Bottom of the lowest band, from local energies, in a rectangular lattice with plane group p2gg

A particle in the infinite continuum has H = −∇² + V, where

V = 0.8 C₁ − 0.6 C₂
C₁ = cos x cos y
C₂ = sin 2x sin y

The coordinates are the phases bᵢ·r of the cell's reciprocal basis, so ∇² = ∂x² + 0.75∂y², with energies in units of ħ²b₁²/2m. Reciprocal vectors G = (h, j) have integer entries, and |G|² = h² + 0.75j². Bound the least energy E₀, which is measured from V's mean.

Bounds are rounded outwards (lower ones down, upper ones up). Percentages come from the printed numbers.

Term by term V ≥ −(0.8×1 + 0.6×1) = −1.4, and subdividing the cell proves V ≥ v = −0.867. To improve on E₀ ≥ −0.867, write H = (∇ + ∇S)†·(∇ + ∇S) + ε, with S real and periodic. Here ε = V + ∇²S − |∇S|² is the local energy of exp(−S). The first term is nonnegative and annihilates exp(−S), so min ε ≤ E₀ ≤ max ε (Barta).

Build S from C₁ and C₂. Each symmetrized wave C below has −∇²C = tC, so its coefficient in ∇Cᵢ·∇Cⱼ is that in CᵢCⱼ times (tᵢ + tⱼ − t)/2.

wave | t | size at most
C₁ | 1.75 | 1
C₂ | 4.75 | 1
C₃ = cos 2y | 3 | 1
C₄ = cos 2x | 4 | 1
C₅ = sin x sin 2y | 4 | 1
C₆ = cos 2x cos 2y | 7 | 1
C₇ = sin 3x sin 2y | 12 | 1
C₈ = cos 4x | 16 | 1
C₉ = cos 4x cos 2y | 19 | 1

C₁² = 1/4 + (1/4) C₃ + (1/4) C₄ + (1/4) C₆, so |∇C₁|² = 7/16 + (1/16) C₃ − (1/16) C₄ − (7/16) C₆
C₁C₂ = (1/4) C₅ + (1/4) C₇, so ∇C₁·∇C₂ = (5/16) C₅ − (11/16) C₇
C₂² = 1/4 − (1/4) C₃ − (1/4) C₈ + (1/4) C₉, so |∇C₂|² = 19/16 − (13/16) C₃ + (13/16) C₈ − (19/16) C₉

For S = s₁C₁ + s₂C₂, ε has mean −0.4375 s₁² − 1.1875 s₂², and its terms include C₁ times 0.8 − 1.75 s₁ and C₂ times −0.6 − 4.75 s₂.

The coefficients 16/35 and −12/95 would make ∇²S cancel V. Tuned for a term-by-term estimate, S = 0.45 C₁ − 0.12 C₂ gives
ε = −0.10569375 + 0.0125 C₁ − 0.03 C₂ − 0.00095625 C₃ + 0.01265625 C₄ + 0.03375 C₅ + 0.08859375 C₆ − 0.07425 C₇ − 0.0117 C₈ + 0.0171 C₉.
The waves add up to at most 0.2816 in size, so E₀ ≥ −0.388.

Tuned for the true minimum, S = 0.36 C₁ − 0.12 C₂ gives
ε = −0.0738 + 0.17 C₁ − 0.03 C₂ + 0.0036 C₃ + 0.0081 C₄ + 0.027 C₅ + 0.0567 C₆ − 0.0594 C₇ − 0.0117 C₈ + 0.0171 C₉.
Subdivision proves −0.214 ≤ ε ≤ 0.18 everywhere.

Since min ε is concave in S, it can be maximized numerically, and then proved by subdivision. The listed waves join S in order of their terms' sizes in the last ε above. The shortfall is measured from the upper end of −0.1073269 ≤ E₀ ≤ −0.1073268, which Ritz's method and a Schur complement give in 448 fully symmetric functions (the ground state is positive, so it has that symmetry).

waves in S | rounded coefficients of C₁, C₂ | E₀ ≥ | relative shortfall | time
C₁ and C₂ | 0.36, −0.12 | −0.211 | 97% | 29 ms
+ C₆, C₇ | 0.43, −0.13 | −0.148 | 38% | 49 ms
+ C₅, C₈, C₉ | 0.43, −0.12 | −0.126 | 17% | 59 ms
+ C₃, C₄ | 0.44, −0.12 | −0.120 | 12% | 65 ms
+ 9 more from the previous row's ε | 0.45, −0.12 | −0.1088 | 1.4% | 0.2 s
+ 18 more from the previous row's ε | 0.45, −0.12 | −0.107389 | 0.058% | 0.6 s

Second-order perturbation theory gives −0.8²×(1/4)/1.75 − 0.6²×(1/4)/4.75 ≈ −0.11038, which is provably too low, by about 2.8% of |E₀|.

Scale V by λ, and compare the first row's bound and relative shortfall with those of the Schur complement on the 6 functions of least t, which lowers λV among the rest to a floor proved afresh for each λ. Barta's bounds use the unrounded coefficients.

λ | E₀ at most | floor of λV | rounded coefficients in S | Barta | Schur
0.25 | −0.006885896 | −0.217 | 0.11, −0.032 | −0.01636 (138%) | −0.006885948 (0.00076%)
1 | −0.1073268 | −0.867 | 0.36, −0.12 | −0.211 (97%) | −0.107375 (0.045%)
4 | −1.320 | −3.47 | 0.87, −0.35 | −1.74 (32%) | −1.343 (1.7%)
16 | −9.14 | −13.9 | 1.8, −0.90 | −9.83 (7.5%) | −10.70 (17%)

Barta's bound is the higher only at λ = 16.